Stark shift of bromo(dimethyl)silane at 2 kV/cm

Treat bromo(dimethyl)silane (SMILES C[SiH](C)Br) as a rigid rotor with principal axes a, b and c, ignoring nuclear spin. Its calculated dipole (B3LYP/def2-SVPD) is 2.34 D along the a axis and 0.21 D along the c axis. With no angular momentum about the field, a state is a function of the field's direction n = (x, y, z) in the frame (a, b, c). In GHz, with its rounded rotational constants, a coupling of 0.5034 per D·kV/cm and L = −i n×∇ on the unit sphere,

H = 5.28 L_x² + 1.95 L_y² + 1.55 L_z² − 2.36x − 0.21z.

Bound its lowest eigenvalue E, and how well 2 kV/cm orients the dipole. All claims are about this model, not about experiment.

Bounds, including derived ones and any figure marked "at least", are rounded outwards (lower ones down, upper ones up), and the field term's minimum is rounded down. Gaps and percentages come from the printed bounds.

The field term alone gives E ≥ −2.36933. To use the kinetic energy, take Barta's bound E ≥ min Hψ/ψ with ψ = exp(k·n). The linear part of this local energy is (3.5k_x − 2.36)x + (7.23k_z − 0.21)z, when k_y = 0, and the rest is −5.28(n×k)_x² − 1.95(n×k)_y² − 1.55(n×k)_z². Cancelling the linear part, with k ≈ (0.674, 0, 0.029), proves E ≥ −0.889. The better choice k = (0.53, 0, 0.026) has

Hψ/ψ ≈ −0.505x − 0.022z − 0.0013x² + 0.0537xz − 0.439y² − 0.5478z².

Add 0.551(x² + y² + z² − 1), which is zero, and complete the squares:

0.5497(x + 0.04888z − 0.4594)² + 0.112y² + 0.001931(z + 0.6904)² − 0.6679.

Done in exact fractions, this gives E ≥ −0.668.

From above, k = (0.61, 0, 0.03) has |⟨n⟩| = coth 2|k| − 1/(2|k|) = 0.371668, with |k| = 0.610737, and energy (0.371668/0.610737)(1.75·0.61² + 3.615·0.03² − 2.36·0.61 − 0.21·0.03). Hence E ≤ −0.4816.

For a convergent ladder, keep the spherical harmonics up to J, and within the rest replace the field term by its minimum, about −2.36933. That lowers H and leaves only shell J + 1 coupled; higher shells lie above 1.55(J + 2)(J + 3) − 2.36933. At J = 0 the coupled levels solve E = −2.36²/[3(1.131 − E)] − 0.21²/[3(4.861 − E)], the rest of shell 1 lies at 4.461, and the bound is the least of all these.

J | lower | Ritz (upper) | gap/|E| | time
0 | −0.92 | 0 | 190% | 4 ms
1 | −0.489 | −0.469 | 4.1% | 5 ms
2 | −0.48447 | −0.48435 | 0.025% | 6 ms
3 | −0.48445284 | −0.48445264 | 4.1×10⁻⁵% | 6 ms
4 | −0.48445283 | −0.48445282 | 2.1×10⁻⁶% | 6 ms

So the exponentials miss E by 38% from below and 0.59% from above, and the ladder passes them at J = 1 and J = 2. Second-order perturbation theory, −(2.36²/3.5 + 0.21²/7.23)/3 = −0.5325, is too low by at least 0.048. Harmonic libration about the field, with quanta 2.736 and 3.040, gives half their sum less 2.36933, or 0.5187, too high by at least 1.0. Taken alone, the dipole along a gives [−0.48268, −0.48267] and the dipole along c gives [−0.0020328, −0.0020327]; their sum is too low by at least 0.00024.

E is concave in the field, and its slope against the relative field is −√(2.36² + 0.21²)⟨cos⟩, for the angle between dipole and field. At 1.98 and 2.02 kV/cm it is at least −0.475583 and −0.493387, against at most −0.484452 midway. So (−0.475583 + 0.484452)/0.01 ≤ √(2.36² + 0.21²)⟨cos⟩ ≤ (−0.484452 + 0.493387)/0.01, and for bromo(dimethyl)silane ⟨cos⟩ lies in [0.3743, 0.3772]. The last Ritz state has ⟨n⟩ = (0.376, 0, 0.017), uncertified, for a dipole along (0.996, 0, 0.089). The next eigenvalue of this H, 3.5 above E without a field, lies in [3.767244, 3.767245] by the last row's matrices, which is 4.25169 to 4.25170 above it.

Gaps and ratios use the printed bounds unless stated. Intermediate decimals and uncertified values are each rounded from full precision, but the libration estimate uses the printed ones. The comparisons with E use the table's best bounds, which are tighter than the worked exponentials'.